Anticommutation bounds for the Kitaev–Heisenberg model on an 8-site fragment of the triangular lattice

With Pauli matrices X, Y, Z on 8 sites, H is the sum of
XᵢXⱼ − YᵢYⱼ − ZᵢZⱼ on i–j = 1–2, 3–4, 5–6
−XᵢXⱼ + YᵢYⱼ − ZᵢZⱼ on i–j = 2–3, 4–5, 6–7
−XᵢXⱼ − YᵢYⱼ + ZᵢZⱼ on i–j = 3–5, 4–6, 7–8
Bound its lowest eigenvalue E₀.

Bounds, including those on the stars' eigenvalues, are rounded outwards (lower ones down, upper ones up). Percentages come from the printed bounds.

The 27 terms alone give E₀ ≥ −27×1 = −27. If strings P anticommute in pairs, (Σ cP)² = Σ c². Split H into such groups, and add up their minima:
  X₁X₂ ≥ −1
  −Y₁Y₂ − Z₂Z₃ ≥ −√2
  −Z₁Z₂ + Y₂Y₃ ≥ −√2
  X₃X₄ − Z₄Z₅ − Y₄Y₆ ≥ −√3
  −Y₃Y₄ − X₂X₃ + Z₃Z₅ ≥ −√3
  −Z₃Z₄ + Y₄Y₅ − X₃X₅ ≥ −√3
  X₅X₆ + Y₆Y₇ + Z₄Z₆ ≥ −√3
  −Y₅Y₆ − Z₆Z₇ − X₄X₆ ≥ −√3
  −Z₅Z₆ − X₄X₅ − Y₃Y₅ ≥ −√3
  −X₆X₇ + Z₇Z₈ ≥ −√2
  −X₇X₈ ≥ −1
  −Y₇Y₈ ≥ −1
So E₀ ≥ −3×1 − 3×√2 − 6×√3 ≥ −17.635.

Halving some terms between two groups does better:
  X₁X₂ − 0.5Z₂Z₃ ≥ −√1.25
  −Y₁Y₂ − 0.5X₂X₃ ≥ −√1.25
  −Z₁Z₂ − 0.5X₂X₃ ≥ −√1.25
  0.5X₃X₄ − 0.5Z₂Z₃ − 0.5Y₃Y₅ ≥ −√0.75
  0.5X₃X₄ − 0.5Z₄Z₅ − 0.5Y₄Y₆ ≥ −√0.75
  −Y₃Y₄ − X₄X₅ + Z₃Z₅ ≥ −√3
  −Z₃Z₄ + Y₂Y₃ − X₃X₅ ≥ −√3
  0.5X₅X₆ − 0.5Z₄Z₅ − 0.5Y₃Y₅ ≥ −√0.75
  0.5X₅X₆ − 0.5Z₆Z₇ − 0.5Y₄Y₆ ≥ −√0.75
  −Y₅Y₆ − X₆X₇ + Z₄Z₆ ≥ −√3
  −Z₅Z₆ + Y₄Y₅ − X₄X₆ ≥ −√3
  0.5Y₆Y₇ − X₇X₈ ≥ −√1.25
  0.5Y₆Y₇ + Z₇Z₈ ≥ −√1.25
  −0.5Z₆Z₇ − Y₇Y₈ ≥ −√1.25
So E₀ ≥ −6×√1.25 − 4×√0.75 − 4×√3 ≥ −17.101.

Or split H into stars, each with half of each of one site's bonds. Their lowest eigenvalues are at least −1.5 for {1,8}, −2.001 for {2,7} and −2.501 for {3,4,5,6}, so E₀ ≥ −17.006.

From above, take a stabilizer state with Y₁Y₂ = Y₃Y₄ = Y₅Y₆ = X₇X₈ = Y₇Y₈ = +1 and X₁X₂ = X₃X₄ = X₅X₆ = −1. Then Z₁Z₂ = −X₁X₂·Y₁Y₂ = +1, Z₃Z₄ = −X₃X₄·Y₃Y₄ = +1, Z₅Z₆ = −X₅X₆·Y₅Y₆ = +1 and Z₇Z₈ = −X₇X₈·Y₇Y₈ = −1. The other 15 terms average 0, as each anticommutes with one of these (X₂X₃ with Y₁Y₂, Y₂Y₃ with X₁X₂, Z₂Z₃ with X₁X₂, X₄X₅ with Y₃Y₄, Y₄Y₅ with X₃X₄, Z₄Z₅ with X₃X₄, X₆X₇ with Y₅Y₆, Y₆Y₇ with X₅X₆, …). So E₀ ≤ −12×1 = −12.

Diagonalization certifies −13.80839 ≤ E₀ ≤ −13.80838. Relative to that upper bound, the groups are 24% off, the stars 23% and the stabilizer state 13%. A moment bound minimizes ⟨H⟩ requiring only ⟨O†O⟩ ≥ 0, for O in the span of 1 and:
  the 24 single Paulis (84 moments after symmetry): E₀ ≥ −21.001, 52% off
  the 27 terms, knowing only which anticommute (Lovász): E₀ ≥ −17.054, 24% off
  the terms, with their true products (243 moments): E₀ ≥ −14.409, 4.3% off
  + all strings on a site or bond (525 moments, 0.1 s): E₀ ≥ −13.938, 0.94% off
  + products of touching terms (1263 moments, 1 s): E₀ ≥ −13.8099, 0.011% off
  + products of any two terms (2997 moments, 25 s): E₀ ≥ −13.80839, <0.001% off

Uncertified means of each type of term:
term | Lovász | last relaxation | a ground state
XX on 1–2, 3–4, 5–6 | −0.684 | −0.726 | −0.726
YY on 1–2, 3–4, 5–6 | 0.684 | 0.726 | 0.726
ZZ on 1–2, 3–4, 5–6 | 0.684 | 0.726 | 0.726
XX on 2–3, 4–5, 6–7 | 0.528 | 0.082 | 0.082
YY on 2–3, 4–5, 6–7 | −0.528 | −0.082 | −0.082
ZZ on 2–3, 4–5, 6–7 | 0.528 | 0.082 | 0.082
XX on 3–5, 4–6, 7–8 | 0.684 | 0.726 | 0.726
YY on 3–5, 4–6, 7–8 | 0.684 | 0.726 | 0.726
ZZ on 3–5, 4–6, 7–8 | −0.684 | −0.726 | −0.726